BH⁵⁺ at a bond length of 3, lowest π state: a two-sided bound from Temple's inequality, and the terms that raise the lower bound

An electron moves around two fixed nuclei on the z axis: A, of charge 5, at z = −1.5, and B, of charge 1, at z = 1.5. The boron nucleus is A, not B. The electron's distances are a from A and b from B. E is the lowest level with angular momentum 1 about the z axis. In atomic units, without the constant Coulomb energy between A and B,
  H = −∇²/2 + V, with V = −5/a − 1/b.
The task is to bound E from both sides, without a basis set. Proved bounds are rounded outwards at each step, starting from unrounded values. The window and the final percentages come from the printed energies, and a number after “at most” is rounded up.

Use the prolate spheroidal coordinates λ = (a + b)/3 and μ = (a − b)/3, and let p = λ² − μ², so that λ ≥ 1, −1 ≤ μ ≤ 1 and V = 8μ/(3p) − 4λ/p. The lowest state is unique and has no nodes beyond those that its symmetry forces, so it is χ times a function of λ and μ, where χ = x + iy. As ∇²χ = 0, ∇²(χf) = χΔf, where Δf = ∇²f + 2∇χ·∇f/χ. Then
  |∇λ|² = 4(λ² − 1)/(9p), |∇μ|² = 4(1 − μ²)/(9p), ∇λ·∇μ = 0, Δλ = 16λ/(9p), Δμ = −16μ/(9p).

Let E₁ be the next level among states of this form, or the start of their continuum if there is none. On these states (H − E)(H − E₁) ≥ 0, as no level lies between. For a trial state with mean ⟨H⟩ < E₁ and variance σ² = ⟨H²⟩ − ⟨H⟩², that gives
  ⟨H⟩ − σ²/(E₁ − ⟨H⟩) ≤ E ≤ ⟨H⟩ (Temple's inequality).
E₁ may be replaced by a proved lower bound that is still above ⟨H⟩, but not by a variational estimate, which is too high. So first bound E₁ from below.

Give the nuclei shares κ₁ and κ₂ of the kinetic energy, with κ₁ + κ₂ = 1. The two parts are hydrogen-like, with levels −25/(2κ₁n²) and −1/(2κ₂n²) for n ≥ 2. At the best split, these add up to −(5/n₁ + 1/n₂)²/2. By Weyl's inequality, n₁ = n₂ = 2 bounds the lowest level, and n₁ = 3, n₂ = 2 the second. This proves E₁ ≥ −169/72 ≥ −2.35.

That argument ignores how much the two nuclei's lowest orbitals overlap. The Birman–Schwinger principle uses it. Let T = (k² − ∇²)/2. The eigenvalues of T⁻¹(1/a) are 1/(kn) for n ≥ 2, and the largest belongs to the Sturmian χ exp(−ka). So in the inner product ⟨f|T|g⟩,
  kT⁻¹(5/a + 1/b) ≤ 2 + (5Π₁ + Π₂)/6,
where Π₁ and Π₂ project on the two nuclei's Sturmians. Their overlap is O = (1 + w + w²/3) exp(−w), with w = 3k, so the second largest eigenvalue of 5Π₁ + Π₂ is Λ = 3 − √(4 + 5O²). At most one level lies below −k²/2 if 2 + Λ/6 ≤ k. Iterate, working from unrounded values and rounding k up:
  k | O | Λ | 2 + Λ/6
  2.17 | 0.0322 | 0.9987 | 2.1665
The condition holds at k = 2.17, which proves E₁ ≥ −2.36.

The better of these is E₁ ≥ −2.35. Now take ψ = χP exp(−S). For any function g,
  H(χg exp(−S)) = χ(Wg + ∇S·∇g − Δg/2) exp(−S), with W = V + ΔS/2 − |∇S|²/2.
The variance is the mean square of Hψ/ψ − ⟨H⟩, the deviation of the local energy. Each round shows how much of it lies in a few regions, but chooses its term by scanning a fixed list of 14 terms for P and 3 for S. Terms are ranked by the lower bound that they give. The best term, one of the next four, the one with the lowest ⟨H⟩ and a few drawn at random are shortlisted and optimized more thoroughly, and the best of them is kept. A large variational calculation, which is no part of the proof, is done first to set the regions, to measure gains and to judge when to stop.
The tables below are only computed. Those of the shortlists use unrounded values, and leave out near-ties with the best. For each state that is kept, P is optimized again after S is rounded, and ⟨H⟩ and σ² are enclosed by quadrature with rigorous error bounds.

Start with S = 3.8λ + 3.69μ and P = 1.
Then ⟨H⟩ ≈ −3.4505659 and σ² ≤ 5.82×10⁻⁴. Temple's correction is at most 5.82×10⁻⁴/1.10 ≤ 5.30×10⁻⁴, which proves −3.451096 ≤ E ≤ −3.450565.

Round 1. Of five regions, which may overlap, those with the most variance are:
  region | probability | share of σ² | mean deviation there
  b < 2 | 1% | 39% | −0.14
  λ > 1.73 | 9% | 15% | 0.028
  μ > −0.4 | 7% | 63% | −0.054
With S = αλ + βμ, some shortlisted terms for P have these values of ∇S·∇g − Δg/2:
  g = μ²: (−4 + 8βμ + 20μ² − 8βμ³)/(9p)
  g = λμ⁴: (24λ(2μ⁴ − μ²) + 16βλ(μ³ − μ⁵) + 4αμ⁴(λ² − 1))/(9p)
  g = λ³: (12λ − 12αλ² − 36λ³ + 12αλ⁴)/(9p)
With all the parameters optimized again for each shortlisted term:
  term | its coefficient | ⟨H⟩ | σ² | lower bound
  μ² in P | 0.089 | −3.4507406 | 1.49×10⁻⁴ | −3.450876
  λμ⁴ in P | 0.016 | −3.4506726 | 3.16×10⁻⁴ | −3.450959
  λ³ in P | −0.0056 | −3.4506061 | 4.80×10⁻⁴ | −3.451042
  μ² in S | −0.077 | −3.4507371 | 1.59×10⁻⁴ | −3.450882
Keep μ² in P. Rounded, S = 3.802λ + 3.55μ and P = 1 + 0.09μ².
Then ⟨H⟩ ≈ −3.4507408 and σ² ≤ 1.50×10⁻⁴. Temple's correction is at most 1.50×10⁻⁴/1.10 ≤ 1.37×10⁻⁴, which proves −3.450878 ≤ E ≤ −3.450740.

Round 2. Of five regions, which may overlap, those with the most variance are:
  region | probability | share of σ² | mean deviation there
  b < 2 | 1% | 13% | −0.020
  λ > 1.73 | 9% | 49% | 0.026
  μ > −0.4 | 7% | 17% | within ±0.0005
With S = αλ + βμ, some shortlisted terms for P have these values of ∇S·∇g − Δg/2:
  g = μ³: (12(3μ³ − μ) + 12β(μ² − μ⁴))/(9p)
  g = λ²: (4 − 8αλ − 20λ² + 8αλ³)/(9p)
  g = λ: (4α(λ² − 1) − 8λ)/(9p)
With all the parameters optimized again for each shortlisted term:
  term | its coefficient | ⟨H⟩ | σ² | lower bound
  μ³ in P | 0.029 | −3.45074756 | 1.29×10⁻⁴ | −3.4508644
  λ² in P | −0.025 | −3.45078685 | 3.07×10⁻⁵ | −3.4508147
  λμ⁴ in P | −0.0047 | −3.45074140 | 1.45×10⁻⁴ | −3.4508731
  λ in P | −0.17 | −3.45077712 | 5.46×10⁻⁵ | −3.4508267
Keep λ² in P. Rounded, S = 3.744λ + 3.55μ and P = 1 + 0.088μ² − 0.025λ².
Then ⟨H⟩ ≈ −3.45078736 and σ² ≤ 3.02×10⁻⁵. Temple's correction is at most 3.02×10⁻⁵/1.10 ≤ 2.75×10⁻⁵, which proves −3.4508149 ≤ E ≤ −3.4507873.

Round 3. Of five regions, which may overlap, those with the most variance are:
  region | probability | share of σ² | mean deviation there
  b < 2 | 1% | 61% | −0.018
  λ > 1.73 | 9% | 13% | −0.0014
  μ > −0.4 | 7% | 67% | −0.001
With S = αλ + βμ, some shortlisted terms for P have these values of ∇S·∇g − Δg/2:
  g = λμ: (4αμ(λ² − 1) + 4βλ(1 − μ²))/(9p)
  g = μ⁴: (8(7μ⁴ − 3μ²) + 16β(μ³ − μ⁵))/(9p)
With all the parameters optimized again for each shortlisted term:
  term | its coefficient | ⟨H⟩ | σ² | lower bound
  λμ in P | no gain (meaning under about 1% of what is left to gain)
  μ³ in P | 0.026 | −3.45079212 | 1.40×10⁻⁵ | −3.4508048
  μ² in S | 0.061 | −3.45078908 | 2.28×10⁻⁵ | −3.4508098
  μ³ in S | −0.017 | −3.45079123 | 1.67×10⁻⁵ | −3.4508064
  μ⁴ in P | −0.0098 | −3.45079076 | 1.85×10⁻⁵ | −3.4508076
Keep μ³ in P. Rounded, S = 3.745λ + 3.52μ and P = 1 + 0.14μ² − 0.025λ² + 0.025μ³.
Then ⟨H⟩ ≈ −3.45079214 and σ² ≤ 1.42×10⁻⁵. Temple's correction is at most 1.42×10⁻⁵/1.10 ≤ 1.30×10⁻⁵, which proves −3.4508052 ≤ E ≤ −3.4507921.
The last table's best bound is within the search's tolerance of the large calculation's E, so stop here.

The window is 1.3×10⁻⁵ wide, at most 3.8×10⁻⁶ of the binding energy below the continuum for this symmetry at 0. The large variational calculation gives E ≈ −3.4507961 and E₁ ≤ −1.76 (computed). So 69% of the window lies below E, and a better bound on E₁ could cut Temple's correction by at most 35%.